Classical Heisenberg spins on the chain of face-sharing octahedra, with J₁, J₁′, J₃ and J₄

The infinite chain of face-sharing octahedra has sites (0,1,0), (1,2,0), (1,0,1), (0,2,1), (0,0,2), (1,1,2), repeated with period (2,0,0), with metric R² = 2x² + y² + yz + z². Each site has a classical unit vector S in three dimensions, and H = Σ J Sᵢ·Sⱼ, counting each pair once, with couplings labelled by symmetry class.

class | R² | example | pairs per site
1 | 3 | (0,1,0) to (1,0,1) | 2
1′ | 3 | (0,1,0) to (0,0,2) | 1
3 | 8 | (0,1,0) to (2,1,0) | 1
4 | 11 | (2,1,0) to (0,0,2) | 2

Bound the ground-state energy per site, E₀, for (J₁, J₁′, J₃, J₄) = (−6, −5, −1, 1), (−5, −3, 2, 1), (20, 14, 15, −9) and (5, 5, 2, 1).

Decimal bounds are rounded outwards (lower ones down, upper ones up). Gaps come from the printed bounds.

The Luttinger–Tisza method relaxes |S| = 1 on every site to ⟨|S|²⟩ = 1 on average. The energy is then a quadratic form in Fourier modes, so E₀ ≥ min λ(k), where λ is the lowest eigenvalue of Λ = ½ Σ J e^(ik·r), summed over the separations r from one sublattice to another. Here k·r = ux, and the sublattices are those of (0,1,0), (1,0,1), (0,0,2), (1,2,0), (0,2,1) and (1,1,2). The nonzero upper entries are
Λ₁₁ = Λ₂₂ = Λ₃₃ = Λ₄₄ = Λ₅₅ = Λ₆₆ = J₃ cos 2u
Λ₁₂ = Λ₁₄ = Λ₂₃ = Λ₃₆ = Λ₄₅ = Λ₅₆ = J₁ cos u
Λ₁₃ = Λ₁₅ = Λ₂₄ = Λ₂₆ = Λ₃₅ = Λ₄₆ = (1/2)J₁′ + J₄ cos 2u

Symmetric points of the zone, with some exact eigenvalues, are:
k₁ = 0°: (2J₃ − 2J₁ − J₁′ − 2J₄)/2 (×2), (2J₁ − J₁′ + 2J₃ − 2J₄)/2 (×2), J₁′ + J₃ + 2J₄ − 2J₁, 2J₁ + J₁′ + J₃ + 2J₄
k₂ = 90°: J₁′ − J₃ − 2J₄ (×2), (2J₄ − J₁′ − 2J₃)/2 (×4)

For (−6, −5, −1, 1), in terms of each class's mean C = ⟨Sᵢ·Sⱼ⟩, the energy per site is E = −12C₁ − 5C₁′ − C₃ + 2C₄ ≥ −20. A squared sum of the spins a, b, c, … of a cluster is never negative, and averaging it over the cluster's symmetry images constrains these means. Brackets give the classes of its pairs. Elaborate squares can do better than simple ones, but are listed only where they match the best bound from λ.
On the triangle a (0,1,0), b (2,1,0), c (1,0,1) [ac, bc in class 1; ab in 3], ⟨|a + b − 2c|²⟩ = 6 − 8C₁ + 2C₃, so L₁ = 3 − 4C₁ + C₃ ≥ 0.
On the right triangle a (0,1,0), b (2,1,0), c (0,0,2) [ac in 1′; ab in 3; bc in 4], ⟨|2a − b − c|²⟩ = 6 − 4C₁′ − 4C₃ + 2C₄, so L₂ = 3 − 2C₁′ − 2C₃ + C₄ ≥ 0. So E + 16 = 3L₁ + 2L₂ + (1 − C₁′) ≥ 0.
In floating point, λ = −16, −6 at the symmetric points. The least found is −16, at k₁.
Collinear spins at azimuth k·r + φ on the site at r (one φ for each sublattice), with k = 0°, φ = (0°, 0°, 0°, 0°, 0°, 0°), all at polar angle 90° (as whenever none is given), have C = (1, 1, 1, 1) and E = −16. So E₀ = −16. Relative to the size of the upper bound, the gaps were 25% (bonds) and 0 (squares).

For (−5, −3, 2, 1), E = −10C₁ − 3C₁′ + 2C₃ + 2C₄ ≥ −17.
On the rectangle a (0,1,0), b (2,1,0), c (0,0,2), d (2,0,2) [ac, bd in 1′; ab, cd in 3; ad, bc in 4], ⟨|a − b − c + d|²⟩ = 4 − 4C₁′ − 4C₃ + 4C₄, so L₃ = 1 − C₁′ − C₃ + C₄ ≥ 0.
On a (0,1,0), b (2,1,0), c (1,2,0), d (0,0,2), e (2,0,2), f (1,1,2) [ac, bc, df, ef in 1; ad, be, cf in 1′; af, bf, cd, ce in a further class 2, with R² = 6; ab, de in 3; ae, bd in 4], ⟨|c + d + e − a − b − f|²⟩ = 6 − 8C₁ − 6C₁′ + 4C₃ − 4C₄ + 8C₂, so 3 − 4C₁ − 3C₁′ + 2C₃ − 2C₄ + 4C₂ ≥ 0. On a (0,1,0), b (2,1,0), c (1,2,0), d (1,0,1), e (0,0,2), f (2,0,2), g (1,1,2) [ac, ad, bc, bd, de, df, eg, fg in 1; ae, bf, cd, cg, dg in 1′; ag, bg, ce, cf in 2; ab, ef in 3; af, be in 4], ⟨|2a + 2b − c − 3d + 2e + 2f − g|²⟩ = 27 − 64C₁ + 30C₁′ + 16C₃ + 16C₄ − 16C₂ ≥ 0. Adding these two with weights 4 and 1 cancels C₂ and leaves L₄ = 39 − 80C₁ + 18C₁′ + 24C₃ + 8C₄ ≥ 0. So E + 81/8 = L₃ + (1/8)L₄ + (17/4)(1 − C₁′) ≥ 0.
Here λ = −9, −7 at the symmetric points. The least found is −81/8, at k = 51.3°.
Coplanar spins with k = 51.3°, φ = (0°, 0°, 0°, 0°, 0°, 0°) have C = (0.62524, 1, −0.21814, −0.21814) and E ≤ −10.1249. So −81/8 ≤ E₀ ≤ −10.1249. The gaps were 68% (bonds) and 0.00099% (squares, at the level of rounding). The lower bound used only ⟨|S|²⟩ = 1, so it holds for every mode. The uniform mode has eigenvalue −9, so at magnetization M, E ≥ −81/8 + (9/8)M², and a field h ≥ 9/4, which adds −hM, saturates the spins.

For (20, 14, 15, −9), E = 40C₁ + 14C₁′ + 15C₃ − 18C₄ ≥ −87.
On the tetrahedron a (0,1,0), b (−1,0,1), c (1,0,1), d (0,0,2) [ab, ac, bd, cd in 1; ad in 1′; bc in 3], ⟨|a + b + c + d|²⟩ = 4 + 8C₁ + 2C₁′ + 2C₃, so L₅ = 2 + 4C₁ + C₁′ + C₃ ≥ 0.
On (0,1,0), (2,2,1), (0,0,2) [ac in 1′; ab, bc in 4], L₆ = ⟨|a − b + c|²⟩ = 3 + 2C₁′ − 4C₄ ≥ 0.
On the sites of L₃, ⟨|a + b − c − d|²⟩ = 4 − 4C₁′ + 4C₃ − 4C₄, so L₇ = 1 − C₁′ + C₃ − C₄ ≥ 0. So E + 36 = 10L₅ + (11/3)L₆ + (10/3)L₇ + (5/3)(1 + C₃) ≥ 0.
Here λ = −29, −31 at the symmetric points. The least found is −397/12, at k = 78°. A grid of N steps along each reciprocal period misses at most B(2π/N)²/8, where B sums bounds on Λ's second derivatives in those phases. With B = 43, the grids N = 8, 64, 8192 (refined only where needed, in interval arithmetic) have the least λ = −31.6242, −33.0749, −33.0833, and so prove E₀ ≥ −35.0, −33.127, −33.0834.
Coplanar spins with k = 78°, φ = (0°, −120°, 120°, 120°, −120°, 0°) have C = (−0.103956, −1/2, −0.913545, 0.456773) and E ≤ −33.0833. So −33.0834 ≤ E₀ ≤ −33.0833. The gaps were 163% (bonds), 8.8% (squares) and 0.00030% (Luttinger–Tisza, all from the grid and rounding).

For (5, 5, 2, 1), E = 10C₁ + 5C₁′ + 2C₃ + 2C₄ ≥ −19.
On (0,1,0), (0,2,1), (0,0,2) [all pairs in class 1′], ⟨|a + b + c|²⟩ = 3 + 6C₁′, so L₈ = 1 + 2C₁′ ≥ 0.
On (0,1,0), (1,0,1), (0,0,2) [ab, bc in 1; ac in 1′], L₉ = ⟨|a + b + c|²⟩ = 3 + 4C₁ + 2C₁′ ≥ 0.
On a (0,1,0), b (2,1,0), c (1,0,1), d (0,0,2), e (2,0,2) [ac, bc, cd, ce in 1; ad, be in 1′; ab, de in 3; ae, bd in 4], ⟨|a + b + 2c + d + e|²⟩ = 8 + 16C₁ + 4C₁′ + 4C₃ + 4C₄, so L₁₀ = 2 + 4C₁ + C₁′ + C₃ + C₄ ≥ 0. So E + 13/2 = L₈ + (1/2)L₉ + 2L₁₀ ≥ 0.
Here λ = −13/2, −7/2 at the symmetric points. The least found is −13/2, at k₁.
Coplanar spins with k = 0°, φ = (0°, 120°, −120°, −120°, 120°, 0°) have C = (−1/2, −1/2, 1, −1/2) and E = −13/2. So E₀ = −13/2. The gaps were 192% (bonds) and 0 (squares).